Which types of cubic operator raise the lower bound

Example 1: Cr(SH)₂⁺ (quartet), in the valence orbitals of 6-31G

Cr(SH)₂⁺, bent to 120°. Its nuclei are fixed at these points, in Å:
Cr 0.023 0.656 0
S2 −0.093 −0.448 1.923
H3 1.207 −0.702 2.124
S4 −0.093 −0.448 −1.923
H5 1.207 −0.702 −2.124
We keep 19 electrons in 16 localized ROHF/6-31G valence orbitals of the quartet, freeze 38 core electrons and leave out everything beyond the span of the intrinsic atomic orbitals (built on a minimal ANO-RCC basis, with no 4p shell on Cr). Filled in Hartree–Fock: 1 = σ(Cr–S2), 2 = σ(Cr–S4), 3 = sp(S2), 4 = p(S2), 5 = σ(S2–H3), 6 = sp(S4), 7 = p(S4), 8 = σ(S4–H5). Half filled: 9 = d(Cr), 10 = dxz(Cr), 11 = dz²(Cr). Empty: 12 = d′(Cr), 13 = s(Cr), 14 = σ*(S2–Cr–S4), 15 = σ*(S2–H3), 16 = σ*(S4–H5).

H is the Hamiltonian in these orbitals, defined by its integrals rounded to doubles, and E₀ is its lowest quartet energy, in this finite basis and not the continuum. Energies are in millihartree, measured from the Hartree–Fock energy, rounded to −1838.99937 hartree. Hartree–Fock means the solution that our iterations reach, which need not be the lowest. Bounds are proved, rounding errors included, and other numbers are only computed. The bounds are rounded outwards, and the windows between them come from the printed numbers, as do percentages. A solve can stop short of its optimum, usually by under 0.1 millihartree, so two solves of the same program can differ slightly.

A lower bound L comes from a semidefinite program that writes H − L as a sum of squares, plus terms that vanish at this electron number and spin. The P, Q and G conditions supply the squares O†O in which O is a sum of terms a_p a_q (P), of terms a†_p a†_q (Q), or of terms a†_p a_q and a constant (G). The T2′ condition supplies (C + u)†(C + u) + (C + v)(C + v)†, whose three-body parts cancel. Here C is a sum of cubic terms a†_p a_q a_r, and u and v are sums of single annihilators. We take the state with S_z = S, and use the terms of T2′ that change S_z by ½. The dual program minimizes the energy over one- and two-electron density matrices that give the vanishing terms a zero mean and no allowed square a negative one. No real state need have these relaxed density matrices. A square's mean is a quadratic form in its coefficients, so each condition says that this form's matrix has no negative eigenvalue. To write it, we normal-order the terms with respect to Hartree–Fock, and count distinct products of spin-orbital operators as orthonormal.

An upper bound comes from a trial state, for which we try two or more choices of orbitals and starting point, suggested by a rough solve with T2′, and keep the most promising. Apart from the bound, we compute the state's second-order perturbation correction, from a random sample of its terms if there are too many to sum.

A selected-CI trial state of about 500,000 determinants in natural orbitals gives E₀ ≤ −156.9, and second-order perturbation theory would lower its energy by 0.12. P, Q and G give E₀ ≥ −194.1, so the window between the bounds is 37.2 wide.

The whole T2′ matrix has rows for 16³ = 4096 index triples pqr. It gives E₀ ≥ −161.4, a window of 4.5. We now build it up by type, with u and v ranging over all orbitals. We sort the orbitals into classes: f = 1–8 (filled); h = 9–11 (half filled); e = 12–16 (empty). A pattern such as e†fe stands for the terms a†_p a_q a_r with p in e, one of q and r in f and the other in e. Each round tries adding each of several patterns, and keeps the one that gains most. We stop after 11 rounds, or sooner if we have 94% of the whole matrix's gain or fewer than three candidates.

Before trying a change, we find the lowest and the fifth-lowest eigenvalue of the enlarged T2′ matrix at the present relaxed density matrices, in thousandths. A negative eigenvalue is a violation, and any above −0.05 is shown as 0.

We consider the patterns with a class for every index. A round's candidates are those that hold under 45% of all triples and would add something, counting as one any that would add the same triples. If that makes 20 or more, we cut them down to those that would add at least 10% to our triples, or at least 2% of all triples. If there are more than twelve candidates, we make a quick estimate of the lowest eigenvalue with each, and try the seven with the lowest estimates, and four others at random.

Round 1. We try 11 of the 18 candidates.
pattern | new triples | lowest eigenvalue | fifth
f†ff | 512 | −7.5 | −2.8
f†fh | 384 | −3.5 | −1.7
f†fe | 640 | −8.9 | −5.0
f†hh | 72 | 0 | 0
f†he | 240 | 0 | 0
f†ee | 200 | −1.3 | 0
e†ff | 320 | −5.3 | 0
e†fe | 400 | −9.0 | −6.7
e†hh | 45 | −4.1 | 0
e†he | 150 | −4.0 | −2.1
e†ee | 125 | −2.8 | −0.7
Gains (here and below, from the unrounded bounds), largest first: e†fe 1.3, f†fe 0.90, f†ee 0.23, e†ff 0.23, f†ff 0.21, f†fh 0.10, e†he 0.06, e†ee 0.03, e†hh 0.01, f†hh 0.00, f†he 0.00.
We add e†fe, which makes 400 triples and gives E₀ ≥ −192.8, a window of 35.9.

Round 2, with e†fe. We try 11 of the 17 candidates.
pattern | new triples | lowest eigenvalue | fifth
f†ff | 512 | −6.9 | −4.3
f†fh | 384 | −6.1 | −4.3
f†fe | 640 | −8.5 | −6.2
f†ee | 200 | −3.6 | −2.0
h†ff | 192 | −1.0 | −0.4
h†fh | 144 | −7.2 | −2.0
h†fe | 240 | −4.5 | −3.6
h†he | 90 | −5.0 | −2.1
e†ff | 320 | −10.3 | −4.3
e†fh | 240 | −5.0 | −3.0
e†he | 150 | −8.8 | −5.7
Gains, largest first: f†fe 2.8, f†ff 1.3, f†ee 1.0, e†ff 1.0, f†fh 0.85, e†fh 0.82, e†he 0.62, h†fe 0.48, h†fh 0.39, h†he 0.22, h†ff 0.07.
We add f†fe, which makes 1040 triples and gives E₀ ≥ −190.0, a window of 33.1.

Round 3, with e†fe and f†fe. We try 11 of the 16 candidates.
pattern | new triples | lowest eigenvalue | fifth
f†ff | 512 | −5.4 | −3.5
f†fh | 384 | −9.6 | −5.5
f†hh | 72 | −1.9 | −0.9
h†fh | 144 | −9.4 | −4.6
h†hh | 27 | −8.5 | −4.5
h†he | 90 | −8.4 | −3.5
h†ee | 75 | −4.6 | −1.4
e†ff | 320 | −7.8 | −4.2
e†fh | 240 | −8.8 | −4.4
e†hh | 45 | −4.9 | −1.9
e†he | 150 | −9.2 | −5.7
Gains, largest first: f†fh 2.4, e†ff 2.4, f†ff 2.3, e†fh 1.7, h†fh 1.5, e†he 1.5, h†he 1.1, h†hh 0.99, h†ee 0.36, f†hh 0.29, e†hh 0.26.
We add f†fh, which makes 1424 triples and gives E₀ ≥ −187.6, a window of 30.7.

Round 4, with e†fe, f†fe and f†fh. We try 11 of the 15 candidates.
pattern | new triples | lowest eigenvalue | fifth
f†ff | 512 | −4.9 | −3.4
f†hh | 72 | −1.4 | −0.8
f†he | 240 | −7.0 | −3.4
f†ee | 200 | −6.3 | −3.4
h†fh | 144 | −8.5 | −3.8
h†hh | 27 | −7.6 | −4.2
h†he | 90 | −9.0 | −5.2
h†ee | 75 | −3.9 | −1.7
e†fh | 240 | −7.7 | −4.0
e†he | 150 | −7.1 | −5.7
e†ee | 125 | −4.4 | −2.0
Gains, largest first: f†ff 3.0, f†ee 2.6, e†fh 1.8, e†he 1.8, f†he 1.5, h†fh 1.5, h†he 1.3, e†ee 1.1, h†hh 0.97, h†ee 0.37, f†hh 0.28.
We add f†ff, which makes 1936 triples and gives E₀ ≥ −184.6, a window of 27.7.

Round 5, with e†fe, f†fe, f†fh and f†ff. We try 11 of the 14 candidates.
pattern | new triples | lowest eigenvalue | fifth
f†he | 240 | −5.5 | −3.7
f†ee | 200 | −4.6 | −3.7
h†ff | 192 | −1.5 | −1.1
h†fh | 144 | −10.7 | −3.8
h†hh | 27 | −7.6 | −3.9
h†he | 90 | −8.1 | −5.3
e†ff | 320 | −6.1 | −3.7
e†fh | 240 | −7.6 | −4.0
e†hh | 45 | −5.4 | −2.9
e†he | 150 | −7.4 | −5.4
e†ee | 125 | −4.2 | −1.8
Gains, largest first: e†ff 4.3, f†ee 3.0, e†fh 2.4, f†he 2.2, e†he 2.1, h†fh 1.8, h†he 1.7, h†hh 1.3, e†ee 1.1, h†ff 0.54, e†hh 0.49.
We add e†ff, which makes 2256 triples and gives E₀ ≥ −180.3, a window of 23.4.

Round 6, with e†fe, f†fe, f†fh, f†ff and e†ff. We try 11 of the 13 candidates.
pattern | new triples | lowest eigenvalue | fifth
f†hh | 72 | −1.7 | −0.8
f†he | 240 | −4.9 | −2.9
h†ff | 192 | −2.5 | −1.3
h†fh | 144 | −10.2 | −4.3
h†fe | 240 | −3.9 | −2.6
h†hh | 27 | −8.0 | −4.1
h†he | 90 | −7.6 | −5.7
e†fh | 240 | −8.0 | −6.0
e†hh | 45 | −5.6 | −2.7
e†he | 150 | −9.1 | −5.6
e†ee | 125 | −5.6 | −2.2
Gains, largest first: e†fh 2.7, e†he 2.6, f†he 2.5, e†ee 2.2, h†he 2.0, h†fh 1.8, h†fe 1.7, h†hh 1.3, h†ff 1.2, e†hh 0.65, f†hh 0.62.
We add e†fh, which makes 2496 triples and gives E₀ ≥ −177.6, a window of 20.7.

Round 7, with e†fe, f†fe, f†fh, f†ff, e†ff and e†fh.
pattern | new triples | lowest eigenvalue | fifth
f†hh | 72 | −1.1 | −0.6
f†he | 240 | −5.9 | −1.8
f†ee | 200 | −2.6 | −1.6
h†ff | 192 | −3.4 | −1.7
h†fh | 144 | −8.9 | −3.8
h†fe | 240 | −5.6 | −2.7
h†hh | 27 | −6.6 | −3.9
h†he | 90 | −8.0 | −5.2
h†ee | 75 | −6.1 | −0.7
e†hh | 45 | −6.2 | −3.3
e†he | 150 | −7.3 | −5.3
e†ee | 125 | −5.2 | −2.3
Gains, largest first: e†he 2.5, f†ee 2.2, e†ee 2.1, h†he 1.9, f†he 1.8, h†fh 1.7, h†fe 1.5, h†ff 1.4, h†hh 1.4, e†hh 0.86, f†hh 0.53, h†ee 0.53.
We add e†he, which makes 2646 triples and gives E₀ ≥ −175.1, a window of 18.2.

Round 8, with e†fe, f†fe, f†fh, f†ff, e†ff, e†fh and e†he.
pattern | new triples | lowest eigenvalue | fifth
f†hh | 72 | −1.7 | −0.7
f†he | 240 | −5.0 | −1.5
f†ee | 200 | −2.1 | −1.6
h†ff | 192 | −2.4 | −1.1
h†fh | 144 | −7.5 | −3.6
h†fe | 240 | −5.0 | −2.3
h†hh | 27 | −7.3 | −4.3
h†he | 90 | −8.5 | −4.3
h†ee | 75 | −7.9 | −0.9
e†hh | 45 | −6.3 | −2.2
e†ee | 125 | −2.9 | −2.1
Gains, largest first: f†ee 2.1, h†he 2.0, e†ee 1.9, f†he 1.6, h†fh 1.6, h†ff 1.5, h†fe 1.4, h†hh 1.2, e†hh 0.99, h†ee 0.66, f†hh 0.56.
We add f†ee, which makes 2846 triples and gives E₀ ≥ −173.0, a window of 16.1.

Round 9, with e†fe, f†fe, f†fh, f†ff, e†ff, e†fh, e†he and f†ee.
pattern | new triples | lowest eigenvalue | fifth
f†hh | 72 | −1.6 | −0.7
f†he | 240 | −5.2 | −2.0
h†ff | 192 | −2.6 | −1.1
h†fh | 144 | −7.4 | −3.4
h†fe | 240 | −5.1 | −2.3
h†hh | 27 | −7.4 | −4.2
h†he | 90 | −8.1 | −4.3
h†ee | 75 | −7.1 | −1.2
e†hh | 45 | −6.1 | −2.6
e†ee | 125 | −2.6 | −1.5
Gains, largest first: h†he 1.9, f†he 1.8, h†ff 1.6, h†fh 1.6, h†fe 1.5, h†hh 1.3, e†ee 1.3, e†hh 1.1, h†ee 0.67, f†hh 0.56.
We add h†he, which makes 2936 triples and gives E₀ ≥ −171.1, a window of 14.2.

Round 10, with e†fe, f†fe, f†fh, f†ff, e†ff, e†fh, e†he, f†ee and h†he.
pattern | new triples | lowest eigenvalue | fifth
f†hh | 72 | −1.8 | −0.9
f†he | 240 | −5.9 | −2.0
h†ff | 192 | −2.8 | −1.0
h†fh | 144 | −4.3 | −3.4
h†fe | 240 | −5.3 | −2.5
h†hh | 27 | −5.4 | −2.8
h†ee | 75 | −3.9 | −1.1
e†hh | 45 | −9.6 | −3.5
e†ee | 125 | −3.1 | −1.7
Gains, largest first: f†he 2.0, h†ff 1.8, h†fe 1.6, h†fh 1.4, e†ee 1.3, e†hh 1.1, h†hh 0.99, h†ee 0.67, f†hh 0.57.
We add f†he, which makes 3176 triples and gives E₀ ≥ −169.1, a window of 12.2.

Round 11, with e†fe, f†fe, f†fh, f†ff, e†ff, e†fh, e†he, f†ee, h†he and f†he.
pattern | new triples | lowest eigenvalue | fifth
f†hh | 72 | −2.0 | −1.3
h†ff | 192 | −2.7 | −0.8
h†fh | 144 | −4.0 | −2.8
h†fe | 240 | −4.8 | −2.4
h†hh | 27 | −4.9 | −2.6
h†ee | 75 | −4.4 | −1.3
e†hh | 45 | −9.0 | −3.0
e†ee | 125 | −3.4 | −1.7
Gains, largest first: h†fe 1.7, h†ff 1.5, e†ee 1.5, h†fh 1.4, e†hh 1.1, h†hh 0.91, f†hh 0.76, h†ee 0.73.
We add h†fe, which makes 3416 triples and gives E₀ ≥ −167.4, a window of 10.5.

So 83% of the triples gain 26.7 of the possible 32.7, or 82%.

Example 2: the radical CH₄NO₂ (SMILES CO[N]O) with its C–O2 bond stretched to 2.30 Å, in the valence orbitals of 6-31G

The definitions and methods carry over from above, with every symbol now referring to this example.

The radical CH₄NO₂ (SMILES CO[N]O, with its heavy atoms numbered from the left), with its C–O2 bond stretched from 1.41 to 2.30 Å. Its nuclei are fixed at these points, in Å:
C 0.312 −2.314 0
O2 −0.537 −0.176 0
N 0.458 0.777 0
O4 −0.123 1.988 0
H5 0.921 −2.488 0.89
H6 −0.555 −2.971 0
H7 0.921 −2.488 −0.89
H8 −1.092 1.894 0
We keep 25 electrons in 20 localized ROHF/6-31G valence orbitals of the doublet, freeze 8 core electrons and leave out everything beyond the span of the intrinsic atomic orbitals (built on a minimal ANO-RCC basis). Filled in Hartree–Fock: 1 = σ(C–O2), 2 = σ(C–H5), 3 = σ(C–H6), 4 = σ(C–H7), 5 = s(O2), 6 = p(O2), 7 = σ(O2–N), 8 = sp(N), 9 = σ(N–O4), 10 = sp(O4), 11 = p(O4), 12 = σ(O4–H8). Half filled: 13 = p(N). Empty: 14 = σ*(C–O2), 15 = σ*(C–H5), 16 = σ*(C–H6), 17 = σ*(C–H7), 18 = σ*(O2–N), 19 = σ*(N–O4), 20 = σ*(O4–H8).

H is the Hamiltonian in these orbitals, defined by its integrals rounded to doubles, and E₀ is its lowest doublet energy, in this finite basis and not the continuum. Energies are in millihartree, measured from the Hartree–Fock energy, rounded to −243.97362 hartree.

A selected-CI trial state of about 2 million determinants in natural orbitals gives E₀ ≤ −264.3, and second-order perturbation theory would lower its energy by 0.29. P, Q and G give E₀ ≥ −337.4, so the window between the bounds is 73.1 wide.

The whole T2′ matrix has rows for 20³ = 8000 index triples pqr. It gives E₀ ≥ −270.0, a window of 5.7. We now build it up by type, with u and v ranging over all orbitals. We sort the orbitals into classes: c = 6, 13, 14 (most correlated, with an occupation in the trial state more than 0.2 from Hartree–Fock's); f = 1–5, 7–12 (other filled); e = 15–20 (other empty). A pattern such as e†ce stands for the terms a†_p a_q a_r with p in e, one of q and r in c and the other in e, and ∗ is any orbital.

We consider the patterns with at most one ∗.

Round 1. We try 11 of the 33 candidates.
pattern | new triples | lowest eigenvalue | fifth
c†c∗ | 333 | −11.5 | −4.9
c†f∗ | 957 | −11.9 | −10.1
c†e∗ | 612 | −11.7 | −9.4
f†c∗ | 1221 | −7.0 | −6.0
f†fe | 1452 | −7.5 | −6.1
f†e∗ | 2244 | −14.3 | −9.0
e†c∗ | 666 | −5.0 | −2.5
e†f∗ | 1914 | −10.1 | −8.4
∗†cc | 180 | −18.5 | −3.1
∗†ff | 2420 | −14.9 | −10.3
∗†fe | 2640 | −12.1 | −10.3
Gains (here and below, from the unrounded bounds), largest first: ∗†fe 15.3, f†e∗ 11.3, e†f∗ 8.4, ∗†ff 8.3, f†fe 5.3, c†f∗ 3.4, c†e∗ 1.7, f†c∗ 1.2, ∗†cc 0.46, c†c∗ 0.26, e†c∗ 0.11.
We add ∗†fe, which makes 2640 triples and gives E₀ ≥ −322.2, a window of 57.9.

Round 2, with ∗†fe. We try 11 of the 24 candidates.
pattern | new triples | lowest eigenvalue | fifth
c†c∗ | 333 | −10.7 | −7.7
f†c∗ | 1221 | −8.8 | −6.0
f†ff | 1331 | −5.3 | −4.4
f†f∗ | 2057 | −6.5 | −5.5
f†e∗ | 792 | −9.2 | −6.7
e†ff | 726 | −7.4 | −6.0
e†f∗ | 1122 | −8.7 | −7.1
∗†cc | 180 | −16.5 | −7.0
∗†cf | 1320 | −8.6 | −6.0
∗†ff | 2420 | −12.8 | −8.6
∗†ee | 720 | −6.5 | −5.4
Gains, largest first: ∗†ff 20.5, f†f∗ 11.3, ∗†cf 11.2, e†f∗ 10.5, ∗†ee 10.3, f†c∗ 9.9, f†e∗ 9.5, c†c∗ 8.7, e†ff 8.5, f†ff 7.5, ∗†cc 3.3.
We add ∗†ff, which makes 5060 triples and gives E₀ ≥ −301.7, a window of 37.4.

Round 3, with ∗†fe and ∗†ff. We try 11 of the 17 candidates.
pattern | new triples | lowest eigenvalue | fifth
c†cf | 198 | −6.2 | −4.8
c†c∗ | 333 | −18.5 | −9.7
c†e∗ | 216 | −7.1 | −3.0
f†cf | 726 | −4.2 | −2.1
f†ee | 396 | −1.4 | −1.2
e†c∗ | 666 | −6.6 | −4.4
e†ee | 216 | −4.6 | −2.3
e†e∗ | 432 | −4.7 | −2.8
∗†cc | 180 | −18.7 | −8.2
∗†cf | 1320 | −11.9 | −7.0
∗†ce | 720 | −7.7 | −4.4
Gains, largest first: ∗†cf 14.2, c†c∗ 13.4, ∗†ce 7.8, c†cf 6.7, c†e∗ 5.7, f†cf 4.3, ∗†cc 4.2, e†c∗ 4.1, e†e∗ 4.0, e†ee 3.2, f†ee 2.5.
We add ∗†cf, which makes 6380 triples and gives E₀ ≥ −287.4, a window of 23.1.

Round 4, with ∗†fe, ∗†ff and ∗†cf. We try 11 of the 18 candidates.
pattern | new triples | lowest eigenvalue | fifth
c†cc | 27 | −10.8 | −5.6
c†ce | 108 | −6.0 | −3.9
c†c∗ | 135 | −12.4 | −6.1
c†e∗ | 216 | −6.2 | −4.0
f†ce | 396 | −2.9 | −1.3
f†c∗ | 495 | −3.4 | −2.6
f†ee | 396 | −1.2 | −0.9
e†c∗ | 270 | −4.2 | −1.8
e†ee | 216 | −3.2 | −1.5
∗†cc | 180 | −13.4 | −6.8
∗†ce | 720 | −6.3 | −4.6
Gains, largest first: ∗†ce 8.0, c†c∗ 6.5, ∗†cc 6.1, c†e∗ 5.0, f†c∗ 4.7, c†ce 4.5, e†c∗ 3.1, c†cc 2.6, e†ee 2.5, f†ce 2.2, f†ee 2.1.
We add ∗†ce, which makes 7100 triples and gives E₀ ≥ −279.4, a window of 15.1.

Round 5, with ∗†fe, ∗†ff, ∗†cf and ∗†ce.
pattern | new triples | lowest eigenvalue | fifth
c†cc | 27 | −6.2 | −3.4
c†ee | 108 | −0.3 | −0.2
f†cc | 99 | −1.8 | −0.9
f†ee | 396 | −2.0 | −0.8
e†cc | 54 | −2.3 | −1.0
e†ee | 216 | −1.1 | −0.6
∗†cc | 180 | −7.2 | −4.1
∗†ee | 720 | −2.2 | −1.3
Gains, largest first: ∗†cc 4.7, ∗†ee 4.5, f†ee 3.1, c†cc 2.4, f†cc 1.8, e†ee 1.2, e†cc 0.85, c†ee 0.57.
We add ∗†cc, which makes 7280 triples and gives E₀ ≥ −274.6, a window of 10.3.

Round 6, with ∗†fe, ∗†ff, ∗†cf, ∗†ce and ∗†cc.
pattern | new triples | lowest eigenvalue | fifth
c†ee | 108 | −0.3 | −0.2
f†ee | 396 | −1.8 | −1.0
e†ee | 216 | −1.3 | −0.6
∗†ee | 720 | −2.0 | −1.4
Gains, largest first: ∗†ee 4.6, f†ee 3.1, e†ee 1.1, c†ee 0.38.
We add ∗†ee, which makes 8000 triples and gives E₀ ≥ −270.1, a window of 5.8.

Example 3: F···CH₃···NO with C 1.74 Å from F and 1.88 Å from N (doublet), in the valence orbitals of 6-31G

The definitions and methods carry over from above, with every symbol now referring to this example.

The reacting complex F···CH₃···NO, with C 1.74 Å from F and 1.88 Å from N, in a straight line. Its nuclei are fixed at these points, in Å:
C 0.2 0.523 0
H2 −0.87 0.376 0
H3 0.734 0.597 −0.935
H4 0.734 0.597 0.935
F −0.038 2.247 0
N 0.457 −1.339 0
O −0.581 −1.945 0
We keep 25 electrons in 19 localized ROHF/6-31G valence orbitals of the doublet, freeze 8 core electrons and leave out everything beyond the span of the intrinsic atomic orbitals (built on a minimal ANO-RCC basis). Filled in Hartree–Fock: 1 = σ(C–H2), 2 = σ(C–H3), 3 = σ(C–H4), 4 = σ(C–F), 5 = s(F), 6 = p(F), 7 = pz(F), 8 = s(N), 9 = σ(N–O), 10 = π(N–O), 11 = πz(N–O), 12 = sp(O). Half filled: 13 = π*(N–O). Empty: 14 = σ*(C–H2), 15 = σ*(C–H3), 16 = σ*(C–H4), 17 = σ*(C–F), 18 = πz*(N–O), 19 = σ*(N–O).

H is the Hamiltonian in these orbitals, defined by its integrals rounded to doubles, and E₀ is its lowest doublet energy, in this finite basis and not the continuum. Energies are in millihartree, measured from the Hartree–Fock energy, rounded to −268.04859 hartree.

A selected-CI trial state of about 1 million determinants in localized orbitals gives E₀ ≤ −232.8, and second-order perturbation theory would lower its energy by 0.08. P, Q and G give E₀ ≥ −288.8, so the window between the bounds is 56.0 wide.

The whole T2′ matrix has rows for 19³ = 6859 index triples pqr. It gives E₀ ≥ −235.2, a window of 2.4. We now build it up by type, with u and v ranging over all orbitals. We sort the orbitals into classes: c = 4, 11, 17, 18 (most correlated, with an occupation in the trial state more than 0.06 from Hartree–Fock's); f = 1–3, 5–10, 12 (other filled); h = 13 (half filled); e = 14–16, 19 (other empty). A pattern such as e†ce stands for the terms a†_p a_q a_r with p in e, one of q and r in c and the other in e, and ∗ is any orbital.

We consider the patterns with at most one ∗.

Round 1. We try 11 of the 66 candidates.
pattern | new triples | lowest eigenvalue | fifth
c†c∗ | 544 | −14.6 | −6.6
c†f∗ | 1120 | −5.8 | −4.6
c†h∗ | 148 | −7.0 | −0.7
f†f∗ | 2800 | −6.7 | −6.0
f†h∗ | 370 | −1.3 | −0.5
f†e∗ | 1360 | −9.1 | −7.5
h†hh | 1 | 0 | 0
∗†cc | 304 | −8.6 | −4.1
∗†ce | 608 | −4.4 | −3.8
∗†ff | 1900 | −8.1 | −6.8
∗†fe | 1520 | −6.6 | −5.8
Gains (here and below, from the unrounded bounds), largest first: ∗†fe 6.9, f†f∗ 6.2, f†e∗ 3.5, ∗†ff 3.4, c†f∗ 2.4, c†c∗ 1.9, ∗†ce 0.71, ∗†cc 0.48, c†h∗ 0.16, f†h∗ 0.02, h†hh 0.02.
We add ∗†fe, which makes 1520 triples and gives E₀ ≥ −281.9, a window of 49.1.

Round 2, with ∗†fe. We try 11 of the 31 candidates.
pattern | new triples | lowest eigenvalue | fifth
c†c∗ | 544 | −16.6 | −8.8
c†ff | 400 | −2.4 | −1.5
c†h∗ | 148 | −7.1 | −2.4
f†ce | 320 | −2.0 | −1.6
f†c∗ | 1360 | −8.3 | −4.9
f†e∗ | 560 | −8.4 | −6.8
e†f∗ | 800 | −7.5 | −7.1
e†h∗ | 148 | −2.0 | −1.2
e†e∗ | 224 | −2.3 | −2.0
∗†cc | 304 | −10.8 | −6.2
∗†ff | 1900 | −8.9 | −7.6
Gains, largest first: ∗†ff 10.0, c†c∗ 9.2, f†c∗ 7.2, e†f∗ 5.7, ∗†cc 5.5, f†e∗ 5.1, e†e∗ 1.8, c†h∗ 1.4, f†ce 1.4, c†ff 1.3, e†h∗ 0.63.
We add ∗†ff, which makes 3420 triples and gives E₀ ≥ −271.9, a window of 39.1.

Round 3, with ∗†fe and ∗†ff. We try 11 of the 26 candidates.
pattern | new triples | lowest eigenvalue | fifth
c†c∗ | 544 | −15.3 | −10.0
c†f∗ | 400 | −6.7 | −5.5
c†h∗ | 148 | −7.5 | −3.8
c†e∗ | 224 | −4.2 | −3.0
f†c∗ | 1360 | −6.8 | −5.9
f†f∗ | 1000 | −4.1 | −2.5
f†h∗ | 370 | −2.6 | −2.2
f†ee | 160 | −1.6 | −1.4
∗†cc | 304 | −11.1 | −8.4
∗†cf | 1520 | −9.6 | −6.6
∗†ch | 152 | −5.7 | −3.1
Gains, largest first: c†c∗ 15.2, ∗†cf 11.8, c†f∗ 7.5, f†c∗ 7.2, ∗†cc 6.3, c†e∗ 4.5, f†f∗ 3.8, c†h∗ 2.7, f†h∗ 2.4, ∗†ch 2.1, f†ee 1.4.
We add c†c∗, which makes 3964 triples and gives E₀ ≥ −256.7, a window of 23.9.

Round 4, with ∗†fe, ∗†ff and c†c∗. We try 11 of the 20 candidates.
pattern | new triples | lowest eigenvalue | fifth
f†c∗ | 1360 | −7.3 | −5.3
f†fh | 200 | −2.8 | −1.2
f†f∗ | 1000 | −4.0 | −2.2
e†cf | 320 | −2.1 | −1.4
e†c∗ | 544 | −4.2 | −3.3
e†f∗ | 400 | −3.7 | −2.2
∗†cc | 240 | −4.7 | −3.5
∗†cf | 1200 | −5.4 | −3.3
∗†ce | 480 | −2.0 | −1.7
∗†fh | 380 | −9.6 | −2.9
∗†ee | 304 | −2.3 | −1.7
Gains, largest first: f†c∗ 8.1, ∗†fh 6.8, ∗†cf 6.5, f†f∗ 5.5, ∗†cc 3.9, e†f∗ 3.6, e†c∗ 3.4, ∗†ee 3.1, f†fh 2.7, ∗†ce 2.4, e†cf 1.8.
We add f†c∗, which makes 5324 triples and gives E₀ ≥ −248.6, a window of 15.8.

Round 5, with ∗†fe, ∗†ff, c†c∗ and f†c∗. We try 11 of the 14 candidates.
pattern | new triples | lowest eigenvalue | fifth
f†fh | 200 | −2.4 | −1.1
f†h∗ | 290 | −2.7 | −1.6
f†e∗ | 240 | −1.9 | −1.2
e†c∗ | 544 | −3.7 | −2.6
e†f∗ | 400 | −2.3 | −1.7
e†h∗ | 148 | −2.3 | −1.2
∗†cf | 400 | −2.6 | −1.6
∗†ce | 160 | −1.3 | −0.7
∗†fh | 380 | −4.8 | −2.2
∗†he | 152 | −1.7 | −1.3
∗†ee | 304 | −1.9 | −1.4
Gains, largest first: ∗†fh 5.5, f†h∗ 3.3, f†e∗ 3.2, e†f∗ 2.9, ∗†ee 2.9, e†c∗ 2.8, ∗†cf 2.7, f†fh 2.2, e†h∗ 2.2, ∗†he 2.2, ∗†ce 1.2.
We add ∗†fh, which makes 5704 triples and gives E₀ ≥ −243.1, a window of 10.3.

Round 6, with ∗†fe, ∗†ff, c†c∗, f†c∗ and ∗†fh.
pattern | new triples | lowest eigenvalue | fifth
f†ee | 160 | −1.1 | −0.6
f†e∗ | 240 | −1.7 | −1.0
e†cf | 320 | −1.0 | −0.7
e†c∗ | 544 | −3.1 | −2.3
e†e∗ | 224 | −2.1 | −1.2
∗†cf | 400 | −2.1 | −1.4
∗†ce | 160 | −1.1 | −0.6
∗†he | 152 | −1.6 | −1.2
∗†ee | 304 | −1.4 | −1.1
Gains, largest first: e†c∗ 2.8, ∗†cf 2.4, f†e∗ 2.3, ∗†ee 2.2, ∗†he 1.9, e†e∗ 1.7, e†cf 1.3, f†ee 1.2, ∗†ce 0.85.
We add e†c∗, which makes 6248 triples and gives E₀ ≥ −240.3, a window of 7.5.

Round 7, with ∗†fe, ∗†ff, c†c∗, f†c∗, ∗†fh and e†c∗.
pattern | new triples | lowest eigenvalue | fifth
f†ee | 160 | −0.8 | −0.5
f†e∗ | 240 | −1.0 | −0.8
∗†he | 152 | −1.2 | −0.7
∗†ee | 304 | −1.0 | −0.6
Gains, largest first: f†e∗ 1.9, ∗†ee 1.5, ∗†he 1.4, f†ee 1.1.
We add f†e∗, which makes 6488 triples and gives E₀ ≥ −238.4, a window of 5.6.

So 95% of the triples gain 50.4 of the possible 53.6, or 94%.

Example 4: triplet disulfur monoxide, in 6-31G

The definitions and methods carry over from above, with every symbol now referring to this example.

Triplet disulfur monoxide (OS₂, SMILES O=S=S, with its heavy atoms numbered from the left). Its nuclei are fixed at these points, in Å:
O −0.704 −1.459 0
S2 0.501 −0.623 0
S3 −0.149 1.353 0
We keep 18 electrons in 24 localized ROHF/6-31G orbitals of the triplet, and freeze 22 core electrons. Filled in Hartree–Fock: 1 = s(O), 2 = p(O), 3 = σ(O–S2), 4 = πz(O–S2), 5 = sp(S2), 6 = σ(S2–S3), 7 = s(S3), 8 = pz(S3). Half filled: 9 = πz*(O–S2), 10 = p(S3). Empty: 11 = σ*(O–S2), 12 = σ*(S2–S3). Outer (empty, and beyond the valence shells): 13–16 = s, px, py, pz on O; 17–20 = s, px, py, pz on S2; 21–24 = s, px, py, pz on S3.

H is the Hamiltonian in these orbitals, defined by its integrals rounded to doubles, and E₀ is its lowest triplet energy, in this finite basis and not the continuum. Energies are in millihartree, measured from the Hartree–Fock energy, rounded to −869.64369 hartree.

A selected-CI trial state of about 1 million determinants in localized orbitals gives E₀ ≤ −231.7, and second-order perturbation theory would lower its energy by 2.6. P, Q and G give E₀ ≥ −315.7, so the window between the bounds is 84.0 wide.

The whole T2′ matrix has rows for 24³ = 13824 index triples pqr. It gives E₀ ≥ −238.7, a window of 7.0. We now build it up by type, with u and v ranging over all orbitals. We sort the orbitals into classes: n = 1, 2, 5, 7, 8 (filled, on one atom); f = 3, 4, 6 (other filled); h = 9, 10 (half filled); e = 11–24 (empty). A pattern such as e†ne stands for the terms a†_p a_q a_r with p in e, one of q and r in n and the other in e, and ∗ is any orbital.

We consider the patterns with at most one ∗.

Round 1. We try 11 of the 65 candidates.
pattern | new triples | lowest eigenvalue | fifth
n†ne | 700 | −0.9 | −0.1
n†f∗ | 675 | −4.1 | −0.1
n†e∗ | 2380 | −8.6 | −5.0
f†fh | 36 | 0 | 0
f†hh | 12 | 0 | 0
h†f∗ | 270 | −7.0 | 0
e†n∗ | 3010 | −6.3 | −4.6
∗†ne | 3360 | −7.7 | −6.0
∗†fe | 2016 | −4.0 | −2.4
∗†he | 1344 | −4.7 | −1.3
∗†ee | 4704 | −12.7 | −6.9
Gains (here and below, from the unrounded bounds), largest first: ∗†ee 6.3, e†n∗ 4.8, ∗†ne 4.1, n†e∗ 2.9, ∗†fe 0.74, ∗†he 0.21, n†f∗ 0.02, h†f∗ 0.01, n†ne 0.00, f†fh 0.00, f†hh 0.00.
We add ∗†ee, which makes 4704 triples and gives E₀ ≥ −309.3, a window of 77.6.

Round 2, with ∗†ee. We try 11 of the 30 candidates.
pattern | new triples | lowest eigenvalue | fifth
n†n∗ | 1075 | −15.7 | −10.5
n†he | 280 | −8.3 | −4.7
n†h∗ | 460 | −10.8 | −7.4
n†e∗ | 1400 | −14.4 | −11.3
f†e∗ | 840 | −10.9 | −8.3
e†nn | 350 | −1.7 | −1.1
e†fe | 1176 | −5.6 | −4.2
e†h∗ | 1288 | −5.4 | −3.5
∗†ne | 3360 | −17.5 | −12.1
∗†fe | 2016 | −13.5 | −9.1
∗†he | 1344 | −15.3 | −12.0
Gains, largest first: ∗†ne 17.2, n†e∗ 13.6, ∗†he 11.4, ∗†fe 11.3, n†n∗ 10.5, f†e∗ 9.5, n†h∗ 4.8, e†fe 4.2, n†he 3.4, e†h∗ 3.2, e†nn 0.39.
We add ∗†ne, which makes 8064 triples and gives E₀ ≥ −292.1, a window of 60.4.

Round 3, with ∗†ee and ∗†ne. We try 11 of the 23 candidates.
pattern | new triples | lowest eigenvalue | fifth
n†fe | 420 | −4.1 | −2.9
n†he | 280 | −8.5 | −3.8
n†h∗ | 460 | −10.2 | −6.7
n†e∗ | 700 | −9.5 | −5.0
e†fe | 1176 | −4.3 | −2.9
e†f∗ | 1890 | −9.6 | −4.7
∗†nf | 720 | −8.3 | −4.5
∗†nh | 480 | −7.0 | −3.9
∗†fh | 288 | −8.7 | −3.3
∗†fe | 2016 | −8.3 | −6.8
∗†he | 1344 | −17.4 | −9.6
Gains, largest first: ∗†he 15.8, ∗†fe 12.6, e†f∗ 10.2, n†e∗ 7.7, n†h∗ 6.6, ∗†nf 5.7, e†fe 5.4, n†he 4.6, ∗†nh 4.0, n†fe 3.4, ∗†fh 3.1.
We add ∗†he, which makes 9408 triples and gives E₀ ≥ −276.3, a window of 44.6.

Round 4, with ∗†ee, ∗†ne and ∗†he. We try 11 of the 16 candidates.
pattern | new triples | lowest eigenvalue | fifth
n†n∗ | 375 | −13.5 | −4.9
n†f∗ | 675 | −10.8 | −4.4
f†f∗ | 405 | −7.3 | −4.3
e†nf | 420 | −1.1 | −0.7
e†nh | 280 | −1.5 | −0.5
e†n∗ | 1050 | −6.2 | −2.3
e†fe | 1176 | −4.2 | −2.7
e†f∗ | 1890 | −9.5 | −3.8
∗†nf | 720 | −10.7 | −4.7
∗†nh | 480 | −8.9 | −4.7
∗†fh | 288 | −9.2 | −3.7
Gains, largest first: e†f∗ 9.8, e†n∗ 6.4, n†f∗ 6.3, f†f∗ 5.5, e†fe 5.5, ∗†nf 5.3, n†n∗ 5.2, ∗†nh 4.3, ∗†fh 3.1, e†nf 1.4, e†nh 0.82.
We add e†f∗, which makes 11298 triples and gives E₀ ≥ −266.5, a window of 34.8.

Round 5, with ∗†ee, ∗†ne, ∗†he and e†f∗.
pattern | new triples | lowest eigenvalue | fifth
n†n∗ | 375 | −11.9 | −5.2
n†fe | 420 | −2.5 | −1.7
n†f∗ | 675 | −9.8 | −3.5
f†f∗ | 405 | −6.6 | −2.6
e†nn | 350 | −4.1 | −1.0
e†nh | 280 | −2.4 | −0.8
e†n∗ | 630 | −5.8 | −1.8
e†h∗ | 336 | −3.3 | −1.0
∗†nn | 600 | −7.5 | −2.7
∗†nf | 300 | −8.7 | −3.6
∗†nh | 480 | −8.4 | −6.3
∗†fe | 840 | −4.3 | −3.1
Gains, largest first: ∗†fe 6.5, e†n∗ 6.4, ∗†nh 6.2, n†f∗ 6.0, ∗†nn 5.6, n†n∗ 5.5, f†f∗ 4.7, ∗†nf 4.0, n†fe 2.9, e†nn 2.8, e†h∗ 2.8, e†nh 2.1.
We add ∗†fe, which makes 12138 triples and gives E₀ ≥ −260.1, a window of 28.4.

Round 6, with ∗†ee, ∗†ne, ∗†he, e†f∗ and ∗†fe.
pattern | new triples | lowest eigenvalue | fifth
n†n∗ | 375 | −9.9 | −4.4
e†nn | 350 | −3.6 | −1.0
e†nh | 280 | −1.9 | −0.6
e†n∗ | 630 | −4.9 | −1.8
e†h∗ | 336 | −2.8 | −1.0
∗†nn | 600 | −7.4 | −2.1
∗†nf | 300 | −5.9 | −3.2
∗†nh | 480 | −7.7 | −5.7
Gains, largest first: e†n∗ 6.2, ∗†nh 5.7, ∗†nn 5.1, n†n∗ 4.8, ∗†nf 3.1, e†nn 2.8, e†h∗ 2.8, e†nh 2.1.
We add e†n∗, which makes 12768 triples and gives E₀ ≥ −253.8, a window of 22.1.

So 92% of the triples gain 61.9 of the possible 77.0, or 80%.